A bulk donor with Rashba coupling, in a Zeeman field

In effective atomic units, H = ½p² + (σ_xp_y − σ_yp_x) − 0.05σ_z − 1/r, with Pauli matrices σ. Enclose E, the lowest level with J_z = L_z + σ_z/2 = −3/2 and even parity in z, in the 3D continuum.

Bounds, including intermediate ones, are rounded outwards (lower ones down, upper ones up). Gaps and percentages come from the printed numbers.

Without the attraction, H₀ has the lowest band ½p² − √(p_y² + p_x² + 0.05²). At its minimum the spin makes an angle with the field whose cosine is 0.05, and the energy is E₀ = −1²/2 − 0.05²/2 = −0.50125.

Absorbing the coupling into a matrix gauge field costs at most (1 + 1)/2, so the diamagnetic inequality gives E ≥ −0.5 − 1 − 0.05 = −1.55. Giving 0.165p² to the attraction puts its lowest level in this sector, n = 2, at −0.125/0.33. Then the band of H₀ − 0.165p² starts at −1²/1.34 − 0.67·0.05²/2 ≥ −0.7472. Together, E ≥ −1.1260. From above, the trial function r e^(−λr) with nℓ, m, spin = 2p, −1, ↓ has ⟨H⟩ = 0.5λ² − 0.5λ + 0.05, and λ = 0.5 gives E ≤ −0.075.

To prove E ≥ ε, show that H − ε has no negative eigenvalue. For a share t of the kinetic energy, write H − ε = [t(p² + λ²)/2 − 1/r] + W. The bracket is diagonal in the Sturmians, which are Coulomb functions with the common exponent λ and ⟨1/r⟩ = 1. Its entries are tλn − 1, with n = radial nodes + ℓ + 1, so only the first few are negative. If W ≥ 0, then W ≥ WP(PWP)⁻¹PW for any projector P (Aronszajn), and with P on a few Sturmians that leaves a finite matrix. For one function φ, with w = ⟨s, Wφ⟩ on each Sturmian s, the determinant changes sign, so that one negative eigenvalue is lifted, if ⟨φ, Wφ⟩ + Σw²/(tλn − 1) < 0. Sturmians left out of a table have w = 0.

Take t = 0.27, λ = 1.5 and ε = −0.99. Then the band of H₀ − 0.135p² starts at −1²/1.46 − 0.73·0.05²/2 ≥ −0.68585. That is at least ε + tλ²/2 = −0.68625, so W ≥ 0. For the single Sturmian φ with nℓ, m, spin = 2p, −1, ↓,
  Wφ = [2.19/r − 0.135 + (σ_xp_y − σ_yp_x) − 0.05σ_z]φ.
The table has each operator's element between s and φ at λ = 1. By scaling, w is their sum with the weights −0.135/1.5 = −0.09, 1 and −0.05/1.5 ≈ −0.033333, plus 2.19 for s = φ.
s (nℓ, m, spin) | overlap | σ_xp_y − σ_yp_x | σ_z | w | tλn − 1 | w²/(tλn − 1)
2p, −1, ↓ | 2 | 0 | −2 | 2.077 | −0.19 | −22.70
3p, −1, ↓ | −1 | 0 | 1 | 0.05667 | 0.215 | 0.015
3d, −2, ↑ | 0 | −2 | 0 | −2.000 | 0.215 | 18.60
The last column and ⟨φ, Wφ⟩ = 2.077 add up to −2.0 < 0. That lifts the bracket's only negative entry, so E ≥ −0.99.

A mixture φ = Σ c·s does better, at t = 0.29, λ = 1.2 and ε = −0.922. Then the band of H₀ − 0.145p² starts at −1²/1.42 − 0.71·0.05²/2 ≥ −0.70512. That covers ε + tλ²/2 = −0.7132. With ⟨X⟩ for ⟨s, Xφ⟩ at λ = 1.2,
  w = ⟨s, Wφ⟩ = 0.852·n·c + 0.202⟨1⟩ + ⟨σ_xp_y − σ_yp_x⟩ − 0.05⟨σ_z⟩.
s (nℓ, m, spin) | c | ⟨1⟩ | ⟨σ_xp_y − σ_yp_x⟩ | ⟨σ_z⟩ | w | tλn − 1 | w²/(tλn − 1)
2p, −1, ↓ | 20 | 32.50 | −26.00 | −32.50 | 16.27 | −0.304 | −870.8
3p, −1, ↓ | 1 | −14.167 | 0 | 14.167 | −1.014 | 0.044 | 23.37
3d, −2, ↑ | 13 | 32.50 | −40.00 | 32.50 | −1.832 | 0.044 | 76.28
4p, −1, ↓ | 0 | −1.318 | 8.222 | 1.318 | 7.890 | 0.392 | 158.8
4d, −2, ↑ | 0 | −13.27 | −2.449 | −13.27 | −4.466 | 0.392 | 50.88
4f, −1, ↓ | 0 | 0 | −10.07 | 0 | −10.07 | 0.392 | 258.7
Here Σ cw = 300.6 and the last column sums to −302.8. Their total is negative, so E ≥ −0.922.

Now P takes all Sturmians with n ≤ N. The upper bound is Rayleigh–Ritz's in the same shells, with its own λ, and both are checked in interval arithmetic.
N | functions | λ | t | lower | upper | gap/binding | seconds, given λ
2 | 1 | 1.4 | 0.29 | −0.99 | −0.07 | 2.6 | 0.009
3 | 3 | 1.4 | 0.25 | −0.916 | −0.761 | 0.44 | 0.009
4 | 6 | 1.3 | 0.248 | −0.876 | −0.810 | 0.19 | 0.01
6 | 15 | 1.3 | 0.235 | −0.8536 | −0.8466 | 0.020 | 0.01
8 | 28 | 1.3 | 0.233 | −0.85099 | −0.85038 | 0.0017 | 0.01
11 | 55 | 1.3 | 0.233 | −0.8507607 | −0.8507488 | 3.4e-5 | 0.02
15 | 105 | 1.3 | 0.23 | −0.850755887 | −0.850755829 | 1.7e-7 | 0.02
The binding energy obeys 0.349505829 ≤ E₀ − E ≤ 0.349505887, and relative gaps use its lower end. The earlier lower bounds fall short of the best upper one by 200% (diamagnetic inequality), 79% (shared kinetic energy), 40% (one-function projection) and 20% (mixture).

Perturbation theory from −1/8 adds 0.05 at first order, and −2 (ℓ = 2) at second order. Its total, −2.08, is below the best lower bound by 352% of the binding energy.

Keeping only the lowest angular momenta, at N = 11 and the same λ, with t searched afresh:
max ℓ | its weight in ψ at N = 15 (uncertified) | lower | upper
1 | 0.4402 | −0.99 | −0.07
2 | 0.4507 | −0.907 | −0.795
3 | 0.0647 | −0.872 | −0.826
4 | 0.0345 | −0.8572 | −0.8454
5 | 0.0065 | −0.8526 | −0.8487

The best Ritz function's moments (uncertified), with the first trial's in brackets, are ⟨1/r⟩ ≈ 0.496 (0.250), ⟨r⟩ ≈ 2.42 (5.00), ⟨σ_xp_y − σ_yp_x⟩ ≈ −1.21 (0) and ⟨σ_z⟩ ≈ −0.0238 (−1.00).

Other levels, bounded the same way:
sector | level | lower | upper | level − E ≥ | ≤
J_z = 1/2, even in z | 1 | −1.23706 | −1.23701 | −0.38631 | −0.38625
J_z = −1/2, even in z | 1 | −1.21161 | −1.21156 | −0.36086 | −0.36080
J_z = 3/2, even in z | 1 | −0.85761 | −0.85760 | −0.00686 | −0.00684

The sector's lowest level of H + gσ_z is concave in g, and its slope is the mean ⟨σ_z⟩. So the chords between lower bounds at ±g and E ≤ −0.850755829 enclose that mean.
g | lower at g | lower at −g | mean ≥ | ≤
0.01 | −0.851038786 | −0.850562500 | −0.0283 | −0.0193
0.002 | −0.850805308 | −0.850710047 | −0.0248 | −0.0228
0.0002 | −0.850760668 | −0.850751142 | −0.02420 | −0.02343